Ground-state bootstrap of coupled anharmonic modes

On the whole of ℝ², with ħ = 1, H = ½(p_x² + p_y²) + V and
  V = 0.5x² + x⁴ + y² + 0.1y⁴ + xy².
Bound the ground energy E₀ on both sides.

Bounds, including derived ones, are rounded outwards (lower ones down, upper ones up). Widths, growth factors and percentages come from the printed numbers, and keep two significant digits.

The ground state is invariant under y → −y. The partial derivatives of V are
  V_x = 4x³ + y² + x
  V_y = 0.4y³ + 2xy + 2y
Stationarity, ⟨[H, O]⟩ = 0, gives
  O = xp_x: ⟨p_x²⟩ = 4⟨x⁴⟩ + ⟨xy²⟩ + ⟨x²⟩
  O = yp_y: ⟨p_y²⟩ = 0.4⟨y⁴⟩ + 2⟨xy²⟩ + 2⟨y²⟩
  O = p_x: 4⟨x³⟩ + ⟨y²⟩ + ⟨x⟩ = 0
So E₀ = ⟨ε⟩, with ε = 3x⁴ + 0.3y⁴ + 2.5xy² + x² + 2y².

Every state has ⟨O†O⟩ ≥ 0, and the ground state also has ⟨O†[H, O]⟩ ≥ 0, as O cannot lower its energy. For O = ∂_x + W, with a polynomial W, these are ⟨P⟩ ≥ 0 and ⟨N⟩ ≥ 0, where
  P = xV_x + W² − W_x, N = ½V_xx − 2WV_x + 0.5|∇W|², and likewise in the other variables.

From below:
  O = ∂_x + 1.5x − 0.2x² + 0.4y²: P₁ = 4.04x⁴ − 0.16x²y² + 0.16y⁴ − 0.6x³ + 2.2xy² + 3.25x² + 0.4x − 1.5
  O = ∂_y + 1.4y + 0.2xy: P₂ = 0.04x²y² + 0.4y⁴ + 2.56xy² + 3.96y² − 0.2x − 1.4
  ε − 0.5P₁ − 0.5P₂ = 0.98x⁴ + 0.06x²y² + 0.02y⁴ + 0.3x³ + 0.12xy² − 0.625x² + 0.02y² − 0.1x + 1.45
This equals 1.324 + Σ vᵀGv, where the positive pivots of G's Gaussian elimination show that it is a sum of squares:
  v = (y², x², x, 1), G = [0.02, −0.007, 0.011, −0.0065; −0.007, 0.98, 0.15, −0.33; 0.011, 0.15, 0.035, −0.05; −0.0065, −0.33, −0.05, 0.126], pivots ≈ 0.020, 0.98, 0.0047, 0.0037
  v = (xy, y), G = [0.074, 0.049; 0.049, 0.033], pivots ≈ 0.074, 5.5×10⁻⁴
Hence E₀ ≥ 1.324.

From above:
  O = ∂_x + 2.9x: N₃ = −23.2x⁴ − 5.8xy² + 0.2x² + 4.705
  O = ∂_y + 1.7y: N₄ = −1.36y⁴ − 6.8xy² − 6.2y² + x + 2.445
  −ε − 0.19N₃ − 0.36N₄ + 0.03V_x = 1.408x⁴ + 0.1896y⁴ + 0.12x³ + 1.05xy² − 1.038x² + 0.262y² − 0.33x − 1.77415
This equals −2.16 + Σ vᵀGv:
  v = (y², x², x, 1), G = [0.1896, −0.21, 0.175, −0.024; −0.21, 1.408, 0.06, −0.63; 0.175, 0.06, 0.222, −0.165; −0.024, −0.63, −0.165, 0.38585], pivots ≈ 0.19, 1.2, 0.0057, 0.016
  v = (xy, y), G = [0.42, 0.35; 0.35, 0.31], pivots ≈ 0.42, 0.018
Hence E₀ ≤ 2.16.

Give weight 1 to x and y and weight 2 to each momentum. Both conditions, for all O up to a total weight, and stationarity, for products of two such O, form a semidefinite program in the moments. Its least and greatest ⟨H⟩ bound E₀, and its duals are checked exactly. The width between the bounds is relative to the zero-point energy, E₀ − min V ≈ 1.52.

constraints | free moments | lower | upper | width | seconds
⟨V⟩ with position moments only | 8 | −0.0001 | none | — | 0.02
weight 2, without ⟨O†[H, O]⟩ ≥ 0 | 7 | 1.35 | none | — | 0.02
weight 2 (8 operators) | 10 | 1.35 | 2.00 | 0.43 | 0.03
weight 3 (16 operators) | 20 | 1.5167 | 1.537 | 0.013 | 0.06
weight 4 (30 operators) | 30 | 1.5186259 | 1.51887 | 1.6×10⁻⁴ | 0.1
weight 5 (50 operators) | 48 | 1.51863327 | 1.51863349 | 1.4×10⁻⁷ | 0.5

Trial states give E₀ ≤ 1.531 (Hartree product) and E₀ ≤ 1.51863329 (44 oscillator states a variable). The bootstrap's upper bound passes the first at weight 4.

With constraints left out at weight 4, each bound's distance from the opposite end of the best interval, [1.51863327, 1.51863329], grows by the factor in brackets:

restriction | lower | upper
no product of two momenta | 1.518572 (×8.3) | 1.51894 (×1.3)
⟨O†O⟩ only without momenta | 1.41 (×15000) | 1.558 (×170)
⟨O†[H, O]⟩ ≥ 0 only to weight 3, stationarity kept | 1.5169 (×230) | 1.536 (×73)
⟨O†O⟩ only to weight 3 | 1.5174 (×170) | 1.5232 (×19)
no O of weight 4 acts on y | 1.51830 (×45) | 1.5198 (×4.9)

The same constraints bound other means. The further columns are uncertified.

mean of | certified at weight 4 | a loose optimum at weight 2, without ⟨O†[H, O]⟩ ≥ 0 | Hartree product state
x | [−0.09139, −0.09113] | −0.072 | −0.089
x² | [0.26676, 0.26717] | 0.34 | 0.26
y² | [0.34910, 0.34922] | 0.36 | 0.34
x²y² | [0.10008, 0.10029] | 0.12 | 0.089
x⁴ | [0.19520, 0.19541] | 0.12 | 0.19
p_x² | [0.99137, 0.99181] | 0.77 | 0.99

O = y − 0.2xy + 0.01x²y − 0.01y³ has zero mean, ⟨O[H, O]⟩ ≤ 0.523 and ⟨O²⟩ ≥ 0.3703, so E₁ − E₀ ≤ 1.413 (diagonalization gives 1.411). A Gaussian with variances 0.25 and 0.33, centred at (−0.08, 0), gives E₀ ≤ 1.5404, above the best upper bound by 1.4% of the zero-point energy. The harmonic approximation min V + ½Σω, with min V ≈ 0 and ω ≈ 1, 1.41, gives 1.205, which is provably too low.